A one-dimensional cluster A₂BC with contact forces

The real line holds two bosons A of mass 2, one particle B of mass 2 and one particle C of mass 3. H = Σpᵢ²/2mᵢ + Σgᵢⱼδ(xᵢ − xⱼ) over six pairs (ħ = 1), where g(AA) = 1, g(AB) = −2, g(AC) = −1 and g(BC) = 1. Is A₂BC stable, and where is the bottom E of its spectrum?

Decimal bounds, including those on the margin of stability, are rounded outwards (lower ones down, upper ones up). Percentages come from the printed bounds.

A pair of reduced mass μ has the cusp exp(−κ|x|), with κ = −μg: κ(AA) = −1 × 1 = −1, κ(AB) = 2 × 1 = 2, κ(AC) = 1 × 6/5 = 6/5 and κ(BC) = −1 × 6/5 = −6/5. So AB is bound at −½ × 2 × 2 = −2 and AC is bound at −½ × 6/5 × 1 = −3/5.

Hall–Post: the internal kinetic energy is the sum of the pairs' relative ones with weights (mᵢ + mⱼ)/9, and each weight divides that pair's energy. Dropping the AA and BC repulsion leaves E ≥ −2 × 2/(4/9) − 2 × (3/5)/(5/9) = −279/25 = −11.1600.

Barta: E is at least the least Hψ/ψ of any positive ψ. The product ψ of the six cusps cancels every δ, and decays in each gap at the rate a = Σκ of the pairs spanning it. With vᵢ = −∂ᵢ ln ψ/mᵢ, the six orderings up to reflection have
ordering | a | v | Hψ/ψ = −Σ½mv² | probability
AABC | 11/5, 32/5, 6/5 | −11/10, −21/10, 13/5, 2/5 | −121/100 − 441/100 − 169/25 − 6/25 = −631/50 | 0.0524
AACB | 11/5, 32/5, 14/5 | −11/10, −21/10, 6/5, 7/5 | −121/100 − 441/100 − 54/25 − 49/25 = −487/50 | 0.0224
ABAC | 11/5, 1, 6/5 | −11/10, 3/5, −1/10, 2/5 | −121/100 − 9/25 − 1/100 − 6/25 = −91/50 | 0.3352
ABCA | 11/5, 1, 11/5 | −11/10, 3/5, −2/5, 11/10 | −121/100 − 9/25 − 6/25 − 121/100 = −151/50 | 0.1829
ACAB | 11/5, 1, 14/5 | −11/10, 2/5, −9/10, 7/5 | −121/100 − 6/25 − 81/100 − 49/25 = −211/50 | 0.1437
BAAC | 14/5, 1, 6/5 | −7/5, 9/10, −1/10, 2/5 | −49/25 − 81/100 − 1/100 − 6/25 = −151/50 | 0.2634
The least value, in AABC, proves E ≥ −631/50 = −12.6200. The probabilities go as 1/Πa, and averaging with their unrounded values gives E ≤ −42187/12250 ≤ −3.4438.

The v need not be a gradient. Squaring ∂ᵢ + mᵢvᵢ proves E ≥ −max Σ½mv² whenever the separation speeds of two neighbours, before and after their exchange, add up to at least −2g: −2 for AA, 4 for AB, 2 for AC and −2 for BC. The optimum rounds to this, with v reversed and negated in mirror images.
ordering | v | Σ½mv²
AABC | −0.37, −1.37, 1.56, 0.11 | 4.46555
AACB | −0.52, −1.52, 1.04, 0.49 | 4.4433
ABAC | −1.66, −0.33, 0.74, 0.84 | 4.4705
ABCA | −1.32, 0.55, −0.45, 1.45 | 4.45115
ACAB | −1.24, 0.07, −0.49, 1.64 | 4.47465
BAAC | −1.75, 0.92, −0.08, 0.61 | 4.47345
In AABC, for instance, AA has 2 × (−1) = −2, AB has 2.93 + 1.07 = 4 with ABAC and BC has −1.45 − 0.55 = −2 with AACB. Hence E ≥ −4.47465.

For an upper bound, let the rate in a gap depend freely on the two groups that it separates: a = 2.5 for A–ABC, 3.2 for B–A₂C, 1.7 for C–A₂B, 5.5 for A₂–BC and 2.1 for AB–AC.
ordering | probability | v | Σ½mv² | contacts Σga
AABC | 0.1067 | −1.25, −1.5, 1.9, 17/30 | 7.904 | 2.5 − 11 + 1.7 = −6.8
AACB | 0.0567 | −1.25, −1.5, 23/30, 1.6 | 7.254 | 2.5 − 5.5 + 3.2 = 0.2
ABAC | 0.2796 | −1.25, 0.2, 0.2, 17/30 | 2.124 | −5 − 4.2 − 1.7 = −10.9
ABCA | 0.1901 | −1.25, 0.2, −2/15, 1.25 | 3.192 | −5 + 2.1 − 2.5 = −5.4
ACAB | 0.1485 | −1.25, 2/15, −0.55, 1.6 | 4.452 | −2.5 − 2.1 − 6.4 = −11
BAAC | 0.2184 | −1.6, 0.55, 0.2, 17/30 | 3.384 | −6.4 + 2.1 − 1.7 = −6
The unrounded entries give E ≤ −3.8763, and sums of 3, 8 and 24 such functions, with identical particles told apart and then symmetrized, give −3.9349, −4.0159 and −4.0415 (0.78 s).

Against E ≤ −4.0415, relative gaps are 176% for Hall–Post, 212% for Barta and 10% for the unrounded v, whose bound is −4.4651 (10 ms). Dropping the AA repulsion lowers that to −5.373. Dropping the BC repulsion lowers that to −5.274. Uncertified, the optimum's multipliers (and the trial state) give probability 0.198 (0.266) to ABAC, 0.188 (0.194) to BAAC and 0.171 (0.172) to ABCA, the trial state's three likeliest orderings, while ⟨δ⟩ is 0.56 (0.81) for AA, 1.90 (1.81) for AB, 1.15 (1.17) for AC and 0.42 (0.69) for BC.

The same bound on the fragments gives thresholds of at least −3.6037 for C + A₂B, −13/5 for AB + AC, at least −2.3781 for A + ABC, at least −1.0020 for B + A₂C and 0 for A₂ + BC. So A₂BC is stable, by at least 0.4378, or about 11% of |E|.